Raising a lower bound with T1 and T2 operators, a few at a time: 8 electrons in 6 orbitals of hydrazoic acid with its N1–H bond stretched to 1.60 Å

Hydrazoic acid (HN₃, SMILES N=[N+]=[N-], with its heavy atoms numbered from the left), with its N1–H bond stretched from 1.00 to 1.60 Å. Bond lengths in Å: N1–N2 1.19. We keep 8 electrons in 6 localized RHF/cc-pVDZ orbitals, and freeze the other 14. Filled in the mean field: 1 = σ(N1–N2), 2 = σ(N1–H), 3 = sp(N1), 4 = π(N1–N2). Empty: 5 = σ*(N1–H), 6 = σ*(N1–N2).

Let a_p and b_p remove an up and a down electron from orbital p, and E_pq = a_p†a_q + b_p†b_q. Then H = Σ h_pq E_pq + ½ Σ (pq|rs) (E_pq E_rs − δ_qr E_ps) is defined by these rounded integrals, with h_pq = h_qp and (pq|rs) = (qp|rs) = (rs|pq). Any others are set to zero. That can drop small repulsion integrals, apart from their mean field, which we add to h. With that and the rounding, this H is only a model of the active space. Energies are in millihartree.
h11 = −5126, h22 = −3570, h33 = −4308, h44 = −4055, h55 = −3168, h66 = −3706, h12 = −65, h13 = −226, h15 = 1, h16 = −402, h23 = −134, h25 = −838, h26 = −10, h35 = −108, h36 = −106, h56 = −13
(11|11) = 893, (11|22) = 430, (11|33) = 491, (11|44) = 595, (11|55) = 402, (11|66) = 802, (22|22) = 509, (22|33) = 457, (22|44) = 425, (22|55) = 512, (22|66) = 458, (33|33) = 741, (33|44) = 547, (33|55) = 455, (33|66) = 574, (44|44) = 570, (44|55) = 409, (44|66) = 605, (55|55) = 561, (55|66) = 442, (66|66) = 805
(12|12) = 25, (13|13) = 16, (14|14) = 67, (15|15) = 16, (16|16) = 178, (23|23) = 47, (24|24) = 18, (25|25) = 167, (26|26) = 21, (34|34) = 68, (35|35) = 41, (36|36) = 49, (45|45) = 15, (46|46) = 36, (56|56) = 23
(11|15) = −15, (11|16) = −31, (11|23) = −20, (11|25) = 146, (11|26) = 24, (11|36) = 75, (11|56) = 12, (22|12) = 18, (22|15) = 18, (22|16) = 68, (22|23) = 49, (22|25) = 35, (22|35) = 37, (33|12) = −13, (33|13) = 16, (33|15) = −16, (33|16) = 111, (33|25) = 155, (33|26) = −26, (33|35) = 14, (33|36) = −43, (33|56) = −39, (44|13) = 20, (44|16) = 60, (44|25) = 137, (44|35) = 16, (44|36) = 26, (55|12) = 12, (55|15) = 18, (55|16) = 78, (55|23) = 48, (55|35) = 36, (55|36) = −13, (66|15) = −13, (66|16) = 25, (66|25) = 166, (66|26) = 14, (66|35) = 10, (66|36) = 46
(12|15) = 17, (12|16) = 10, (12|23) = 14, (12|26) = 15, (12|35) = 14, (12|56) = 18, (13|16) = 28, (13|23) = −10, (13|25) = 11, (13|35) = −11, (13|36) = 13, (14|34) = 33, (14|46) = 18, (15|16) = 10, (15|23) = 14, (15|26) = 14, (15|35) = 12, (15|56) = 16, (16|25) = 47, (16|36) = −17, (16|56) = −10, (23|35) = 40, (23|36) = −24, (24|34) = 11, (24|45) = 15, (25|35) = 14, (26|56) = 20, (34|45) = 11, (34|46) = 23, (35|36) = −23

E₀ is the lowest energy of this finite-basis H for 8 electrons with total spin 0. ⟨H⟩ is linear in the moments γ_pq = ⟨E_pq⟩ and Γ(pq|rs) = ⟨E_pq E_rs⟩ − δ_qr γ_ps, the spin-free one- and two-electron reduced density matrices (RDMs). As H is real, we can take the state to be real, with γ_pq = γ_qp and Γ(pq|rs) = Γ(rs|pq) = Γ(qp|sr). Minimizing ⟨H⟩ over all values of the moments that meet a chosen set of necessary conditions is a semidefinite program, and gives a lower bound (the variational 2-RDM method, or bootstrap).

Our operators are the excitations E_pq, the triplet excitations M_pq = √6 b_p†a_q, the singlet pairs S_pq = b_q a_p + b_p a_q, the triplet pairs T_pq = √6 a_q a_p, the hole pairs S† and T†, and c_p = √2 a_p and c†. The square roots only clear fractions. Averaging a state over all directions of its spin leaves γ and Γ unchanged, so we always do so, for trial states too. Then γ and Γ determine the averages of our operators' products, through ⟨a_p†a_q⟩ = γ_pq/2, ⟨a_p†b_r†b_s a_q⟩ = [2Γ(pq|rs) + Γ(ps|rq)]/6 and ⟨a_p†a_r†a_s a_q⟩ = [Γ(pq|rs) − Γ(ps|rq)]/6, and the same with a and b exchanged.

The N-representability conditions that we impose are:
- Sum rules, two for the number of electrons and one for the total spin: Σ γ_pp = 8, Σ_r Γ(pq|rr) = 7γ_pq and Σ_r Γ(pr|rq) = −2γ_pq.
- The square O†O has ⟨O†O⟩ ≥ 0 for every real combination O of the operators in a chosen basis, so that their moment matrix ⟨A†B⟩ is positive semidefinite. It has a block for each type of operator, and the constant 1 counts as type E. Complete blocks give the P (S, T), Q (S†, T†) and G (E, M) conditions.

For a cubic operator O, the three-body terms cancel in the anticommutator {O†, O} = O†O + OO†, which we take as its square. So ⟨{O†, O}⟩ ≥ 0 is one more condition on the same moments (Erdahl). Cubic operators in the basis get blocks of their own, with entries ⟨{A†, B}⟩. The blocks Ec and Ma hold the products E_pq c_r (spin 1/2) and M_pq a_r (spin 3/2), and if complete they give the T2 condition. Sc and Ta hold S_pq c_r (spin 1/2) and T_pq a_r (spin 3/2), and give T1. Not all are independent, as S_pq c_r + S_qr c_p + S_rp c_q = 0.

This H is small enough to diagonalize, so we do that first. To make a trial state, we take the main kets of the exact lowest state, and optimize and round their amplitudes. This trial state, which we don't normalize, gives an upper bound. In its kets, pq creates the singlet pair a_p†b_q† + a_q†b_p†, and pp creates a_p†b_p†.
ψ = 1000|11 22 33 44⟩ − 226|11 33 44 55⟩ − 56|22 33 44 66⟩ − 24|11 22 44 55⟩ − 21|11 25 33 44⟩ − 20|11 22 44 66⟩ − 17|11 22 33 66⟩ + 13|11 22 44 56⟩ − 13|13 22 44 66⟩ + 13|33 44 55 66⟩ − 12|11 23 44 55⟩ − 11|11 22 33 55⟩ + 11|12 33 44 56⟩ − 9|11 33 44 56⟩ + 7|11 22 35 44⟩ − 7|16 25 33 44⟩ − 6|11 33 44 66⟩ + 5|11 44 55 66⟩ − 5|12 33 44 55⟩ + 4|11 33 55 66⟩ − 4|22 33 44 55⟩ − 4|22 33 44 56⟩ − 3|11 26 44 55⟩ − 3|11 36 44 55⟩ + 3|13 44 55 66⟩ + 3|16 22 33 44⟩ − 2|11 23 44 56⟩ + 2|13 22 44 55⟩ + 2|16 33 44 55⟩ + 2|22 44 55 66⟩ + 2|25 33 44 66⟩ − |11 23 44 66⟩
Its energy is U ≈ −20161.055, and its correlation energy, counted from its first ket, is 54. The orbitals hold 1.99, 1.90, 2.00, 2.00, 0.10 and 0.01 electrons. By the gap we mean U minus the lower bound, and by a gain or loss a rise or fall of the lower bound. We also use E₀ to judge our progress and decide when to stop.

We start with every linear and quadratic operator in the basis. The bound is then −20163.253.

At each step we look for single operators or small groups that would rule out the current minimizer, and shortlist them, mainly by cheap estimates that use ψ. We try each candidate by solving again, and keep the one that raises the bound most per operator. Those that we show or work through are picked afterwards: the winner, and a sample that favours large gains and violations. Choices are made before rounding, and ties or very near ties are broken arbitrarily. Gains, losses and computed bounds follow from the rounded gaps, so a very small gain or loss shows as zero. Moments, matrix entries, weights and other diagnostics are each rounded from unrounded values, so they can disagree in the last digits, or show as zero when small. Numbers are computed in floating point unless they are called proved. Proved bounds are rounded outwards, and the windows between them come from the printed numbers, as do percentages. By the minimizer we mean the optimal moments, taken near their analytic centre if they aren't unique.

The dual solution is a certificate: it writes ⟨H⟩ as the bound plus nonnegative terms, such as weighted squares. A term's slack is its value in ψ, so the slacks add up to the gap and show where the bound, or ψ, falls short. In a tight certificate, an operator's square can therefore have a large weight only if the operator nearly annihilates ψ. A certificate's split into squares isn't unique, so squares that we quote in different places can come from different splits. If a square averages to −v at the minimizer, forcing it up to zero should raise the bound by about kv²/2, where k is its stiffness. A new operator often gains more than that, since it allows other squares too. One extra solve gives the stiffness of every square: 1/k = gᵀ(∇²Φ)⁻¹g, where g is the gradient of that average with respect to the independent moments, and Φ = −μ Σ log det is the interior-point solver's barrier, summed over the blocks and scalar inequalities, at the central path's point with μ = gap/200.

Step 1. The gap is 2.198. We try 14 candidates, and show 7.
Terms with most slack, taking at most one from each block: the square of E56 + 0.6 E31 − 0.45 E33 + 0.76 + … with weight 88 has 0.6; the square of T16† − 0.44 T25† + 0.07 T15† + 0.07 T36† + … with weight 157 has 0.23; the square of M66 + 0.73 M16 − 0.39 M22 + 0.29 M55 + … with weight 47 has 0.16.
The off-diagonal moments that lower the minimizer's energy most, relative to ψ, are Γ(16|16) = −0.119 (−0.112 in ψ; coefficient 178 in ⟨H⟩, counting every term with this moment), γ25 = −0.0302 (−0.0309 in ψ; coefficient −1676 in ⟨H⟩), Γ(16|25) = −0.056 (−0.048 in ψ; coefficient 94 in ⟨H⟩) and Γ(15|26) = −0.027 (−0.008 in ψ; coefficient 28 in ⟨H⟩).
add | lowest eigenvector of the enlarged matrix | eigenvalue −v | eigenvector's square in ψ | k | kv²/2 | gain
E26c1, E56c6 | E26c1 − 0.07 E56c6 | −0.0013 | 0.0013 | 45000 | 0.038 | 0.046
M22a5, M52a5, M65a6 | 0.8 M65a6 + 0.5 M22a5 + 0.3 M52a5 | −0.0026 | 0.00036 | 29000 | 0.10 | 0.094
M44a5 | M44a5 | −0.00088 | 0 | 40000 | 0.015 | 0.033
M52a6, M61a6 | M61a6 − 0.1 M52a6 | −0.0026 | 0.0026 | 48000 | 0.16 | 0.137
M52a6, M61a6, M62a5 | M61a6 − 0.2 M62a5 − 0.1 M52a6 | −0.0030 | 0.0027 | 55000 | 0.25 | 0.200
M52a6, M61a6, M62a6 | M61a6 + 0.2 M62a6 − 0.1 M52a6 | −0.0029 | 0.0024 | 49000 | 0.21 | 0.169
M65a6 | M65a6 | −0.0011 | 0.00073 | 61000 | 0.037 | 0.046
We keep M52a6 and M61a6.

Step 2. The gap is 2.061. We try 31 candidates, and show 10.
Slack in each block or other part of the certificate, leaving out any that rounds to zero: E 0.93, M 0.21, S 0.06, S† 0.30, T† 0.32, Ma 0.24.
The minimizer has Γ(12|56) = −0.023 (−0.015 in ψ; coefficient 36 in ⟨H⟩). For A = M61a6, B = M52a6 and C = M25a6,
⟨{A†, A}⟩ = 3γ66 − Γ(11|66) − 2Γ(16|61) − 3Γ(66|66) = 0.0029
⟨{A†, B}⟩ = −2Γ(12|56) − Γ(16|52) = 0.0301, ⟨{B†, B}⟩ = 3γ55 − 2Γ(22|55) + Γ(22|66) − Γ(25|52) − Γ(26|62) − 2Γ(55|66) − Γ(56|65) = 0.308
⟨{A†, C}⟩ = −2Γ(15|26) − Γ(16|25) = 0.106, ⟨{B†, C}⟩ = −3Γ(25|25) = 1.295, ⟨{C†, C}⟩ = 3γ22 − 2Γ(22|55) − 2Γ(22|66) − Γ(25|52) − Γ(26|62) + Γ(55|66) − Γ(56|65) = 5.67
So O = A − 0.4B + 0.08C has ⟨{O†, O}⟩ = −0.0015, against 0.0033 in ψ.
Adding M25a6 would give the enlarged matrix the lowest eigenvalue −0.0016, whose eigenvector's square has stiffness 53000, which suggests a gain of 0.068. It gains 0.122.
Other candidates:
add | eigenvector | −v | in ψ | k | kv²/2 | gain
E25c1, E26c1 | E26c1 − 0.05 E25c1 | −0.00077 | 0.00082 | 37000 | 0.011 | 0.014
E26c1 | E26c1 | −0.00024 | 0.0010 | 35000 | 0.001 | 0.002
M15a6 | M61a6 − 0.1 M52a6 − 0.005 M15a6 | −0.00014 | 0.0025 | 460000 | 0.005 | 0.012
M22a5, M51a6, M65a6 | 0.8 M65a6 − 0.4 M51a6 + 0.3 M22a5 + 0.2 M61a6 + … | −0.0032 | 0.0013 | 9700 | 0.050 | 0.055
M53a6 | M61a6 − 0.1 M53a6 − 0.1 M52a6 | −0.00027 | 0.0026 | 280000 | 0.010 | 0.020
M62a5 | 0.9 M61a6 − 0.4 M62a5 − 0.1 M52a6 | −0.00077 | 0.0028 | 140000 | 0.042 | 0.063
M62a6 | M61a6 + 0.3 M62a6 − 0.1 M52a6 | −0.00049 | 0.0024 | 150000 | 0.018 | 0.032
M63a6 | M61a6 − 0.2 M63a6 − 0.1 M52a6 | −0.00011 | 0.0026 | 340000 | 0.002 | 0.007
M65a6 | M65a6 + 0.1 M61a6 + … | −0.0013 | 0.00080 | 41000 | 0.035 | 0.027
We keep M25a6, which takes two electrons from σ*(N1–H) and σ*(N1–N2) and puts one into σ(N1–H). The new certificate has M25a6 in the square of M61a6 − 0.3 M52a6 + 0.05 M25a6, with weight 105.

Step 3. The gap is 1.939. We try 31 candidates, and show 9.
For A = M42a4,
⟨{A†, A}⟩ = 3γ44 − Γ(22|44) − 2Γ(24|42) − 3Γ(44|44) = −0.00013
So O = A has ⟨{O†, O}⟩ = −0.00013, against 0 in ψ.
Adding M42a4 would give eigenvalue −0.00014 and stiffness 42000, so we expect less than 0.001. It gains 0.001.
Other candidates:
add | eigenvector | −v | in ψ | k | kv²/2 | gain
E26c1, E56c6 | E26c1 − 0.06 E56c6 | −0.00033 | 0.0011 | 36000 | 0.002 | 0.003
M51a5 | M61a6 − 0.2 M52a6 + 0.1 M51a5 + 0.04 M25a6 | −0.00011 | 0.0017 | 370000 | 0.002 | 0.006
M51a6, M61a5, M65a6 | 0.7 M65a6 − 0.6 M51a6 + 0.4 M61a6 − 0.1 M52a6 + … | −0.0036 | 0.0019 | 5600 | 0.036 | 0.084
M51a6, M65a6 | 0.8 M65a6 − 0.5 M51a6 + 0.3 M61a6 − 0.1 M52a6 + … | −0.0027 | 0.0019 | 5600 | 0.020 | 0.022
M55a6 | 0.8 M61a6 − 0.5 M55a6 − 0.4 M52a6 + 0.06 M25a6 | −0.0013 | 0.0025 | 20000 | 0.017 | 0.042
M55a6, M62a5 | 0.7 M61a6 − 0.5 M55a6 − 0.4 M52a6 − 0.4 M62a5 + … | −0.0026 | 0.0022 | 19000 | 0.064 | 0.156
M62a5 | 0.8 M61a6 − 0.4 M62a5 − 0.3 M52a6 + 0.06 M25a6 | −0.0013 | 0.0022 | 46000 | 0.039 | 0.101
M63a6 | 0.9 M61a6 − 0.3 M52a6 − 0.2 M63a6 + 0.05 M25a6 | −0.00011 | 0.0024 | 360000 | 0.002 | 0.007
We keep M62a5, which takes two electrons from σ(N1–H) and σ*(N1–H) and puts one into σ*(N1–N2). Since M62a5 takes an electron from the nearly empty σ*(N1–H), and its adjoint takes an electron from the nearly empty σ*(N1–N2), both nearly annihilate ψ, and its square averages to only 0.0055 there. The new certificate has M62a5 in the square of M61a6 − 0.29 M52a6 − 0.29 M62a5 + 0.05 M25a6, with weight 118.

Step 4. The gap is 1.838. We try 31 candidates, and show 10.
(a) The minimizer has Γ(12|56) = −0.021 (−0.015 in ψ; coefficient 36 in ⟨H⟩) and Γ(66|66) = 0.0093 (0.0084 in ψ). For A = M61a6, B = M52a6, C = M53a6 and D = M25a6,
⟨{A†, A}⟩ = 3γ66 − Γ(11|66) − 2Γ(16|61) − 3Γ(66|66) = 0.003229
⟨{A†, B}⟩ = −2Γ(12|56) − Γ(16|52) = 0.02623, ⟨{B†, B}⟩ = 3γ55 − 2Γ(22|55) + Γ(22|66) − Γ(25|52) − Γ(26|62) − 2Γ(55|66) − Γ(56|65) = 0.3132
⟨{A†, C}⟩ = −2Γ(13|56) − Γ(16|53) = 0.00176, ⟨{B†, C}⟩ = −2Γ(23|55) + Γ(23|66) − Γ(25|53) − Γ(26|63) = −0.01734, ⟨{C†, C}⟩ = 3γ55 − 2Γ(33|55) + Γ(33|66) − Γ(35|53) − Γ(36|63) − 2Γ(55|66) − Γ(56|65) = 0.0200
⟨{A†, D}⟩ = −2Γ(15|26) − Γ(16|25) = 0.0956, ⟨{B†, D}⟩ = −3Γ(25|25) = 1.2951, ⟨{C†, D}⟩ = −3Γ(25|35) = −0.0665, ⟨{D†, D}⟩ = 3γ22 − 2Γ(22|55) − 2Γ(22|66) − Γ(25|52) − Γ(26|62) + Γ(55|66) − Γ(56|65) = 5.662
So O = A − 0.28B − 0.2C + 0.044D has ⟨{O†, O}⟩ = −0.00012, against 0.0028 in ψ.
Adding M53a6 would give eigenvalue −0.00059 and stiffness 190000, so we expect 0.033. It gains 0.057.
(b) For A = E26c1 and B = E56c6,
⟨{A†, A}⟩ = 2γ22 − Γ(11|22) + Γ(11|66) + 2Γ(26|62) = 0.00006
⟨{A†, B}⟩ = −Γ(12|56) − Γ(16|52) = 0.0056, ⟨{B†, B}⟩ = γ55 − Γ(55|66) + Γ(66|66) = 0.11
So O = A − 0.05B has ⟨{O†, O}⟩ = −0.00023, against 0.0011 in ψ.
Adding E26c1 and E56c6 would give eigenvalue −0.00023 and stiffness 35000, so we expect 0.001. They gain 0.002.
(c) The minimizer has Γ(44|55) = 0.209 (0.202 in ψ). For A = M44a5,
⟨{A†, A}⟩ = 3γ44 − 3Γ(44|44) − Γ(44|55) − 2Γ(45|54) = −0.00030
So O = A has ⟨{O†, O}⟩ = −0.00030, against 0 in ψ.
Adding M44a5 would give eigenvalue −0.00031 and stiffness 40000, so we expect 0.002. It gains 0.005.
Gains from other candidates: M12a5 → 0.009; M21a6 → 0.005; M23a5, M53a5 and M53a6 → 0.101; M51a6, M61a5 and M65a6 → 0.079; M52a5 → 0.004; M53a5 → 0.008; M55a6 → 0.055.
We keep M53a6, which takes two electrons from sp(N1) and σ*(N1–N2) and puts one into σ*(N1–H). Since M53a6 takes an electron from the nearly empty σ*(N1–N2), and its adjoint puts an electron into the nearly full sp(N1), both nearly annihilate ψ, and its square averages to only 0.025 there. The new certificate has M53a6 in the square of M61a6 − 0.3 M62a5 − 0.29 M52a6 − 0.12 M53a6 + …, with weight 128.

Step 5. The gap is 1.781. We try 47 candidates, and show 9.
(a) For A = E26c1 and B = E56c6,
⟨{A†, A}⟩ = 2γ22 − Γ(11|22) + Γ(11|66) + 2Γ(26|62) = 0.00020
⟨{A†, B}⟩ = −Γ(12|56) − Γ(16|52) = 0.0059, ⟨{B†, B}⟩ = γ55 − Γ(55|66) + Γ(66|66) = 0.107
So O = A − 0.06B has ⟨{O†, O}⟩ = −0.00012, against 0.0011 in ψ.
Adding E26c1 and E56c6 would give eigenvalue −0.00012 and stiffness 30000, so we expect less than 0.001. They gain 0.000.
(b) The minimizer has Γ(55|66) = 0.007 (0.002 in ψ) and Γ(11|55) = 0.206 (0.201 in ψ). For A = M65a6 and B = M51a6,
⟨{A†, A}⟩ = 3γ66 − Γ(55|66) − 2Γ(56|65) − 3Γ(66|66) = 0.0002
⟨{A†, B}⟩ = −3Γ(15|65) = 0.0032, ⟨{B†, B}⟩ = 3γ55 − 2Γ(11|55) + Γ(11|66) − Γ(15|51) − Γ(16|61) − 2Γ(55|66) − Γ(56|65) = 0.0026
So O = A − 0.7B has ⟨{O†, O}⟩ = −0.0030, against 0.0033 in ψ.
Adding M51a6 and M65a6 would give eigenvalue −0.0033 and stiffness 4200, so we expect 0.023. They gain 0.027, and separately they gain 0.007 and 0.005.
(c) The minimizer has Γ(12|56) = −0.021 (−0.015 in ψ; coefficient 36 in ⟨H⟩) and Γ(55|55) = 0.1024 (0.0990 in ψ). For A = M61a6, B = M55a6, C = M52a6 and D = M25a6,
⟨{A†, A}⟩ = 3γ66 − Γ(11|66) − 2Γ(16|61) − 3Γ(66|66) = 0.0035
⟨{A†, B}⟩ = −2Γ(15|56) − Γ(16|55) = −0.00109, ⟨{B†, B}⟩ = 3γ55 − 3Γ(55|55) − Γ(55|66) − 2Γ(56|65) = 0.0050
⟨{A†, C}⟩ = −2Γ(12|56) − Γ(16|52) = 0.0269, ⟨{B†, C}⟩ = −3Γ(25|55) + Γ(25|66) − Γ(26|65) = −0.0322, ⟨{C†, C}⟩ = 3γ55 − 2Γ(22|55) + Γ(22|66) − Γ(25|52) − Γ(26|62) − 2Γ(55|66) − Γ(56|65) = 0.3138
⟨{A†, D}⟩ = −2Γ(15|26) − Γ(16|25) = 0.099, ⟨{B†, D}⟩ = 3γ25 − 3Γ(25|55) − 2Γ(25|66) − Γ(26|65) = −0.121, ⟨{C†, D}⟩ = −3Γ(25|25) = 1.295, ⟨{D†, D}⟩ = 3γ22 − 2Γ(22|55) − 2Γ(22|66) − Γ(25|52) − Γ(26|62) + Γ(55|66) − Γ(56|65) = 5.66
So O = A − 0.9B − 0.44C + 0.07D has ⟨{O†, O}⟩ = −0.0018, against 0.0038 in ψ.
Adding M55a6 would give eigenvalue −0.0016 and stiffness 15000, so we expect 0.019. It gains 0.043.
Gains from other candidates: E21c1, E26c1 and E56c1 → 0.004; E26c1, E56c1 and E56c6 → 0.003; M11a6 and M21a5 → 0.036; M44a5 → 0.002; M51a6 → 0.007; M61a5 → 0.035.
We keep M55a6, which takes two electrons from σ*(N1–H) and σ*(N1–N2) and puts one into σ*(N1–H).

Step 6. The gap is 1.738. We try 42 candidates, and show 6.
Gains from some candidates: E26c1, E56c1 and E56c6 → 0.001; M21a6 → 0.004; M51a6, M61a5 and M65a6 → 0.053; M51a6 and M65a6 → 0.013; M53a5 → 0.021; M61a5 → 0.032.
A larger group can help where its members can't. So when progress is slow, we may also add many of a block's operators at once, and repeatedly drop those that the certificate needs least. Of the groups along the way that are small enough for one step (never over 14) and keep over 15% of the gain that the pruning starts with, we take the one that gains most per operator. Blocks that are hardly violated or lack fewer than four operators are left out. A dash means that the operators added gain too little to be worth pruning, or that pruning left no such group. In blocks Ec, Ma and Sc the pruning starts from only 64 of the missing operators.
block | lowest eigenvalue if complete | missing operators | gain from all | group left by pruning | its gain | per operator
Ec | −0.0075 | 216 | 1.672 | E11c6, E16c1, E16c6, E25c1, E25c3, E26c1, E33c1, E33c6, E36c3, E52c1, E52c3, E55c1, E55c6, E56c5 | 0.098 | 0.0070
Ma | −0.0077 | 84 | 1.395 | M11a6, M12a5, M21a3, M21a5, M21a6, M23a5, M31a6, M51a2, M51a3, M51a6, M52a3, M61a3 | 0.317 | 0.026
Sc | −0.0076 | 90 | 0.647 | S11c3, S22c1, S33c1, S44c1, S66c1 | 0.196 | 0.039
We keep S11c3, S22c1, S33c1, S44c1 and S66c1.

Step 7. The gap is 1.542. We try 48 candidates, and show 8.
Terms with most slack: the square of M61a6 − 0.29 M52a6 − 0.28 M62a5 − 0.16 M55a6 + … with weight 147 has 0.29; the square of E25 − 0.69 E55 − 0.63 E22 + 1.16 + … with weight 95 has 0.22; the square of T25† − 0.76 T16† + 0.51 T35† − 0.3 T36† + … with weight 45 has 0.11.
Off the diagonal, the energy is lowered most by Γ(11|36) = −0.001 (0.003 in ψ; coefficient 150 in ⟨H⟩), Γ(35|36) = 0.038 (0.025 in ψ; coefficient −46 in ⟨H⟩) and Γ(16|25) = −0.054 (−0.048 in ψ; coefficient 94 in ⟨H⟩).
The minimizer has γ55 = 0.105 (0.101 in ψ) and Γ(56|65) = −0.0016 (0.0007 in ψ; coefficient 23 in ⟨H⟩). For A = S56c1, B = S26c1, C = S66c2 and D = S33c1,
⟨{A†, A}⟩ = 4 − 2γ11 − 2γ55 − 2γ66 + Γ(11|55) + Γ(11|66) + 2Γ(55|66) + 2Γ(56|65) = 0.00681
⟨{A†, B}⟩ = −2γ25 + Γ(11|25) + 2Γ(25|66) + 2Γ(26|65) = −0.00208, ⟨{B†, B}⟩ = 4 − 2γ11 − 2γ22 − 2γ66 + Γ(11|22) + Γ(11|66) + 2Γ(22|66) + 2Γ(26|62) = 0.0038
⟨{A†, C}⟩ = 2Γ(12|56) = −0.0376, ⟨{B†, C}⟩ = 2γ16 + 2Γ(12|26) − 2Γ(16|66) = −0.0033, ⟨{C†, C}⟩ = 8 − 4γ22 − 8γ66 + 4Γ(22|66) + 4Γ(66|66) = 0.427
⟨{A†, D}⟩ = 4Γ(35|36) = 0.153, ⟨{B†, D}⟩ = 4Γ(23|63) = 0.016, ⟨{C†, D}⟩ = 0, ⟨{D†, D}⟩ = 8 − 4γ11 − 8γ33 + 4Γ(11|33) + 4Γ(33|33) = 7.95
So O = A + 0.6B + 0.1C − 0.02D has ⟨{O†, O}⟩ = −0.0013, against 0.0038 in ψ.
Adding S26c1, S56c1 and S66c2 would give eigenvalue −0.0019 and stiffness 10000, so we expect 0.018. They gain 0.052, and separately they gain 0.000, 0.008 and 0.027.
Other candidates:
add | eigenvector | −v | in ψ | k | kv²/2 | gain
M21a6 | 0.9 M61a6 − 0.3 M21a6 − 0.2 M52a6 − 0.2 M62a5 + … | −0.00020 | 0.0015 | 50000 | 0.001 | 0.003
M44a5 | M44a5 − 0.2 M55a6 + 0.07 M61a6 − 0.06 M62a5 + … | −0.00077 | 0.000051 | 41000 | 0.012 | 0.020
M61a5 | 0.9 M61a6 − 0.2 M52a6 − 0.2 M62a5 − 0.04 M61a5 + … | −0.00037 | 0.0016 | 250000 | 0.017 | 0.034
S12c5 | S66c1 − 0.1 S12c5 + … | −0.00011 | 0.00056 | 280000 | 0.002 | 0.005
S15c2 | S66c1 − 0.2 S15c2 + … | −0.00015 | 0.00056 | 190000 | 0.002 | 0.005
S55c1, S66c3 | 0.9 S66c1 − 0.3 S66c3 + 0.2 S55c1 + 0.05 S22c1 + … | −0.0013 | 0.0024 | 16000 | 0.014 | 0.040
S66c2 | S66c1 + 0.03 S66c2 + … | −0.00039 | 0.00032 | 200000 | 0.015 | 0.027
We keep M61a5, which takes two electrons from σ(N1–N2) and σ*(N1–H) and puts one into σ*(N1–N2).

Step 8. The gap is 1.508. We try 32 candidates, and show 10.
add | eigenvector | −v | in ψ | k | kv²/2 | gain
M15a6 | 0.9 M61a6 − 0.3 M52a6 − 0.2 M62a5 − 0.009 M15a6 + … | −0.00037 | 0.0013 | 600000 | 0.041 | 0.049
M42a4 | 0.7 M42a4 − 0.6 M61a6 + 0.3 M62a5 + 0.2 M52a6 + … | −0.00028 | 0.00083 | 59000 | 0.002 | 0.007
M44a5 | M44a5 − 0.2 M55a6 − 0.06 M62a5 + 0.06 M61a6 + … | −0.00074 | 0.000049 | 41000 | 0.011 | 0.019
M51a6 | 0.7 M51a6 − 0.6 M61a6 − 0.2 M55a6 − 0.2 M53a6 + … | −0.00094 | 0.0013 | 11000 | 0.005 | 0.007
M53a5 | 0.9 M61a6 − 0.3 M62a5 − 0.2 M52a6 + 0.2 M53a5 + … | −0.00027 | 0.0017 | 330000 | 0.012 | 0.028
S11c6 | S66c1 + 0.07 S11c6 + … | −0.000048 | 0.00051 | 550000 | 0.001 | 0.003
S55c1, S66c3 | 0.9 S66c1 − 0.3 S66c3 + 0.2 S55c1 + 0.04 S22c1 + … | −0.0011 | 0.0021 | 19000 | 0.011 | 0.035
S56c1 | 0.9 S66c1 − 0.4 S56c1 + 0.03 S33c1 + … | −0.00089 | 0.00090 | 15000 | 0.006 | 0.015
S66c2 | S66c1 + 0.04 S66c2 + … | −0.00056 | 0.00038 | 170000 | 0.027 | 0.042
S66c3 | S66c1 − 0.3 S66c3 + … | −0.00056 | 0.00062 | 43000 | 0.007 | 0.021
We keep M15a6, which takes two electrons from σ*(N1–H) and σ*(N1–N2) and puts one into σ(N1–N2). The new certificate has M15a6 in the square of M61a6 − 0.28 M52a6 − 0.24 M62a5 − 0.007 M15a6 + …, with weight 158, and its cross terms with M15a6 supply 6.5 of the coefficient 20 of Γ(15|16) in ⟨H⟩.

Step 9. The gap is 1.459. We try 47 candidates, and show 6.
add | eigenvector | −v | in ψ | k | kv²/2 | gain
M11a3, M31a2, M31a3 | 0.6 M11a3 + 0.6 M31a3 − 0.3 M31a2 + 0.3 M61a6 + … | −0.00046 | 0.0011 | 37000 | 0.004 | 0.007
M21a6 | 0.9 M61a6 − 0.4 M21a6 − 0.2 M52a6 − 0.2 M62a5 + … | −0.00030 | 0.0012 | 30000 | 0.001 | 0.004
M44a5 | M44a5 − 0.2 M55a6 + 0.05 M61a6 − 0.05 M62a5 + … | −0.00076 | 0.000046 | 42000 | 0.012 | 0.019
M51a6 | 0.7 M51a6 − 0.6 M61a6 − 0.2 M55a6 − 0.2 M53a6 + … | −0.0012 | 0.0014 | 11000 | 0.008 | 0.014
M51a6, M65a6 | 0.7 M51a6 − 0.5 M65a6 − 0.5 M61a6 − 0.2 M53a6 + … | −0.0019 | 0.0016 | 6000 | 0.011 | 0.020
S66c2 | S66c1 + 0.03 S66c2 + … | −0.00049 | 0.00034 | 190000 | 0.023 | 0.037
We keep S66c2, which takes three electrons from σ(N1–H) and σ*(N1–N2). The new certificate has S66c2 in the square of S66c1 + 0.023 S66c2 + …, with weight 116, and its cross terms with S66c2 supply −21 of the coefficient −130 of γ12 in ⟨H⟩.

Step 10. The gap is 1.422. We try 50 candidates, and show 8.
Slack by part: E 0.50, M 0.16, S 0.05, S† 0.23, T† 0.20, Ma 0.25, Sc 0.03.
add | eigenvector | −v | in ψ | k | kv²/2 | gain
M12a5 | 0.9 M61a6 − 0.3 M52a6 − 0.2 M62a5 + 0.2 M12a5 + … | −0.000055 | 0.0013 | 680000 | 0.001 | 0.004
M22a5, M62a6 | 0.8 M62a6 − 0.4 M22a5 + 0.3 M61a6 − 0.08 M55a6 + … | −0.0014 | 0.0011 | 15000 | 0.015 | 0.022
M22a5, M62a6, M65a6 | 0.6 M62a6 − 0.6 M65a6 − 0.5 M22a5 − 0.1 M62a5 + … | −0.0028 | 0.00077 | 8000 | 0.031 | 0.052
M44a5 | M44a5 − 0.2 M55a6 − 0.06 M62a5 + 0.05 M61a6 + … | −0.00081 | 0.000056 | 42000 | 0.014 | 0.023
M53a5 | 0.9 M61a6 − 0.2 M52a6 − 0.2 M62a5 + 0.2 M53a5 + … | −0.00021 | 0.0014 | 460000 | 0.010 | 0.024
M63a6 | 0.9 M61a6 − 0.3 M63a6 − 0.2 M52a6 − 0.2 M62a5 + … | −0.00038 | 0.0015 | 96000 | 0.007 | 0.020
S12c5 | S66c1 − 0.1 S12c5 + … | −0.00012 | 0.00037 | 280000 | 0.002 | 0.006
S26c1, S56c1 | 0.9 S56c1 + 0.4 S26c1 − 0.2 S66c1 + 0.07 S66c2 + … | −0.0018 | 0.0023 | 10000 | 0.016 | 0.023
We keep M53a5, which takes two electrons from sp(N1) and σ*(N1–H) and puts one into σ*(N1–H). The new certificate has M53a5 in the square of M61a6 − 0.27 M52a6 − 0.25 M62a5 − 0.15 M55a6 + 0.11 M53a5 + …, with weight 162, and its cross terms with M53a5 supply −5.5 of the coefficient −26 of Γ(36|55) in ⟨H⟩.

Step 11. The gap is 1.398. We try 50 candidates, and show 7.
add | eigenvector | −v | in ψ | k | kv²/2 | gain
M23a5 | 0.9 M61a6 − 0.2 M52a6 + 0.2 M53a5 + 0.03 M23a5 + … | −0.00016 | 0.0014 | 660000 | 0.008 | 0.021
M51a6 | 0.7 M51a6 − 0.6 M61a6 − 0.2 M55a6 − 0.2 M53a6 + … | −0.0013 | 0.0014 | 11000 | 0.009 | 0.011
M51a6, M65a6 | 0.7 M51a6 − 0.5 M65a6 − 0.4 M61a6 − 0.2 M53a6 + … | −0.0020 | 0.0016 | 6300 | 0.013 | 0.018
M52a3 | 0.9 M61a6 − 0.2 M52a6 + 0.2 M53a5 − 0.007 M52a3 + … | −0.00018 | 0.0014 | 680000 | 0.011 | 0.024
M63a6 | 0.9 M61a6 − 0.2 M52a6 − 0.2 M62a5 − 0.2 M63a6 + … | −0.000079 | 0.0013 | 360000 | 0.001 | 0.003
S26c1, S56c1 | 0.9 S56c1 + 0.4 S26c1 + 0.08 S66c2 − 0.06 S66c1 + … | −0.0019 | 0.0023 | 9800 | 0.018 | 0.020
S55c1 | S66c1 + 0.1 S55c1 + 0.04 S22c1 + … | −0.00036 | 0.0012 | 76000 | 0.005 | 0.014
We keep M52a3, which takes two electrons from σ(N1–H) and sp(N1) and puts one into σ*(N1–H).

Step 12. The gap is 1.374. We try 46 candidates, and show 8.
add | eigenvector | −v | in ψ | k | kv²/2 | gain
M22a5, M32a6, M52a5, M62a6, M65a6 | 0.6 M62a6 − 0.5 M22a5 − 0.5 M65a6 − 0.3 M52a5 + … | −0.0042 | 0.0010 | 6200 | 0.055 | 0.106
M22a5, M52a5, M62a6, M65a6 | 0.6 M65a6 + 0.5 M22a5 − 0.5 M62a6 + 0.3 M52a5 + … | −0.0039 | 0.00085 | 6000 | 0.046 | 0.068
M22a5, M62a6, M65a6 | 0.6 M62a6 − 0.6 M65a6 − 0.5 M22a5 − 0.1 M62a5 + … | −0.0031 | 0.00063 | 8400 | 0.040 | 0.055
M51a6 | 0.7 M51a6 − 0.6 M61a6 − 0.2 M55a6 − 0.2 M53a6 + … | −0.0016 | 0.0014 | 10000 | 0.013 | 0.016
M62a6, M65a6 | 0.7 M62a6 − 0.6 M65a6 + 0.3 M61a6 − 0.1 M62a5 + … | −0.0018 | 0.0011 | 12000 | 0.019 | 0.025
M63a5 | 0.9 M61a6 − 0.3 M62a5 − 0.2 M52a6 + 0.03 M63a5 + … | −0.00013 | 0.0011 | 690000 | 0.006 | 0.019
M65a6 | 0.9 M65a6 + 0.3 M62a5 − 0.2 M53a5 − 0.08 M55a6 + … | −0.00044 | 0.0010 | 11000 | 0.001 | 0.001
S26c1, S56c1 | 0.9 S56c1 + 0.5 S26c1 + 0.08 S66c2 + 0.07 S66c1 + … | −0.0018 | 0.0023 | 9300 | 0.015 | 0.016
We keep M22a5, M32a6, M52a5, M62a6 and M65a6.

Step 13. The gap is 1.268. We try 31 candidates, and show 8.
add | eigenvector | −v | in ψ | k | kv²/2 | gain
M22a3, M23a5, M63a6 | 0.6 M62a6 − 0.4 M63a6 − 0.4 M23a5 − 0.3 M22a3 + … | −0.0016 | 0.0024 | 20000 | 0.026 | 0.055
M23a5, M63a6 | 0.7 M62a6 − 0.4 M63a6 − 0.4 M23a5 + 0.3 M61a6 + … | −0.0012 | 0.0019 | 39000 | 0.028 | 0.053
M44a5 | M44a5 + 0.2 M65a6 + 0.1 M22a5 − 0.1 M55a6 + … | −0.00086 | 0.000031 | 30000 | 0.011 | 0.017
M51a5 | 0.6 M62a6 − 0.5 M22a5 + 0.4 M61a6 − 0.3 M51a5 + … | −0.00029 | 0.0012 | 130000 | 0.005 | 0.016
M51a6 | 0.7 M51a6 − 0.5 M65a6 − 0.3 M61a6 − 0.2 M53a6 + … | −0.0024 | 0.0016 | 6300 | 0.018 | 0.028
M63a5 | 0.6 M65a6 + 0.4 M22a5 − 0.4 M62a6 + 0.07 M63a5 + … | −0.00094 | 0.00068 | 64000 | 0.028 | 0.040
S26c5 | S66c1 + 0.2 S26c5 + … | −0.00023 | 0.00032 | 270000 | 0.007 | 0.019
S36c1 | S66c1 + 0.3 S36c1 + … | −0.00026 | 0.00043 | 40000 | 0.001 | 0.004
We keep M63a5, which takes two electrons from sp(N1) and σ*(N1–H) and puts one into σ*(N1–N2).

Step 14. The gap is 1.228. We try 33 candidates, and show 6.
add | eigenvector | −v | in ψ | k | kv²/2 | gain
M21a6 | 0.7 M21a6 − 0.6 M65a6 − 0.4 M61a6 − 0.2 M22a5 + … | −0.0011 | 0.00085 | 25000 | 0.015 | 0.025
M23a5 | 0.8 M62a6 − 0.3 M23a5 − 0.3 M22a5 + 0.3 M61a6 + … | −0.00050 | 0.0015 | 110000 | 0.014 | 0.028
M23a6 | 0.9 M62a6 − 0.3 M22a5 − 0.2 M23a6 + 0.2 M61a6 + … | −0.00031 | 0.0010 | 98000 | 0.005 | 0.012
M51a6 | 0.7 M51a6 − 0.5 M65a6 − 0.4 M61a6 − 0.2 M53a6 + … | −0.0024 | 0.0015 | 6700 | 0.019 | 0.035
M63a6 | 0.8 M62a6 + 0.5 M61a6 − 0.3 M63a6 − 0.2 M22a5 + … | −0.00020 | 0.0011 | 110000 | 0.002 | 0.007
S26c5 | S66c1 + 0.2 S26c5 + … | −0.00021 | 0.00031 | 310000 | 0.007 | 0.017
We keep M51a6, which takes two electrons from σ(N1–N2) and σ*(N1–N2) and puts one into σ*(N1–H).

In tables, O combines the new operators, and perhaps some already in the basis, so that its square has a negative average at the minimizer.

Steps 15 and 16, showing only what we keep:
step | gap | add | O | ⟨{O†, O}⟩ | in ψ | gain
15 | 1.193 | M21a6 | M21a6 − 0.4 M65a6 − 0.2 M61a6 + 0.05 M32a6 | −0.00075 | 0.0017 | 0.031
16 | 1.162 | M21a2 | M21a6 − 0.4 M21a2 + 0.2 M22a5 − 0.1 M51a6 + 0.05 M32a6 | −0.00027 | 0.0013 | 0.033

Step 17. The gap is 1.129. We try 52 candidates, and show 6.
Terms with most slack: the square of M61a6 + 0.5 M62a6 − 0.37 M21a6 + 0.31 M21a2 + … with weight 72 has 0.15; the square of E55 − 0.98 E25 + 0.98 E22 − 2.27 + … with weight 36 has 0.13; the square of S33† − 0.38 S36† − 0.36 S44† − 0.32 S12† + … with weight 108 has 0.09.
Off the diagonal, the energy is lowered most by Γ(11|36) = −0.004 (0.003 in ψ; coefficient 150 in ⟨H⟩), γ16 = 0.0067 (0.0055 in ψ; coefficient −804 in ⟨H⟩), Γ(35|36) = 0.037 (0.025 in ψ; coefficient −46 in ⟨H⟩) and Γ(16|25) = −0.053 (−0.048 in ψ; coefficient 94 in ⟨H⟩).
Gains from some candidates: M12a6 → 0.025; M23a5 → 0.024; M23a6 → 0.011; M32a3 and M32a5 → 0.017; M44a5 → 0.017; S56c1 → 0.014.
We again add many operators at once and prune them. In blocks Ec, Ma and Sc the pruning starts from only 64 of the missing operators.
block | lowest eigenvalue if complete | missing operators | gain from all | group left by pruning | its gain | per operator
Ec | −0.0050 | 216 | 1.063 | – | – | –
Ma | −0.0047 | 71 | 0.791 | M11a6, M12a6, M13a6, M21a5, M23a5, M31a6, M32a5, M51a2, M51a3, M51a5, M61a3, M62a3 | 0.376 | 0.031
Sc | −0.0050 | 84 | 0.298 | S11c2, S22c3, S55c3, S56c1 | 0.068 | 0.017
We keep M11a6, M12a6, M13a6, M21a5, M23a5, M31a6, M32a5, M51a2, M51a3, M51a5, M61a3 and M62a3.

At steps 1 and 7 we also tried adding many operators at once and pruning them, but got no better small group. With 37 operators added, the bound is −20161.808 and the gap is 0.753. We stop here to keep the program small.

To judge what completing one block would gain, we can add up kv²/2 over the negative eigenvectors that it would have at the last minimizer:
block | lowest eigenvalue | Σ kv²/2 | gain
Ec | −0.0030 | 1.8 | 0.687
Ma | −0.0026 | 0.46 | 0.415
Sc | −0.0028 | 0.10 | 0.141
Ta | 0.0008 | 0 | 0.000
Completing every cubic block would leave a gap of 0.060.

The sum-of-squares certificate for the conditions that we chose, rounded to rational numbers and verified in exact arithmetic, proves E₀ ≥ −20161.808. These are some of its main squares:
weight | operator | slack
99 | E25 − 0.46 E55 − 0.43 E22 + 1.42 + … | 0.07
112 | M11a6 − 0.6 M32a5 + 0.31 M13a6 − 0.17 M22a5 + … | 0.05
102 | M65a6 − 0.35 M21a6 + 0.26 M62a6 + 0.14 M32a5 + … | 0.03
55 | M62a6 − 0.53 M22a5 + 0.41 M21a2 − 0.41 M23a5 + … | 0.08
48 | M31a6 − 0.62 M23a5 − 0.41 M22a5 + 0.35 M32a5 + … | 0.04
27 | M61a6 − 0.72 M51a6 + 0.52 M32a5 − 0.29 M62a5 + … | 0.04
The sum E22 + E55 counts the electrons in σ(N1–H) and σ*(N1–H) together, and that number fluctuates much less than its parts: its variance is 0.0038 in ψ, against 0.19 for E55 alone.

With the trial state, we have proved −20161.808 ≤ E₀ ≤ −20161.054, a window of 0.754, or 1.4% of ψ's correlation energy. Our earlier diagonalization gave E₀ ≈ −20161.108, so the lower bound is off by 0.700 and the upper by 0.054.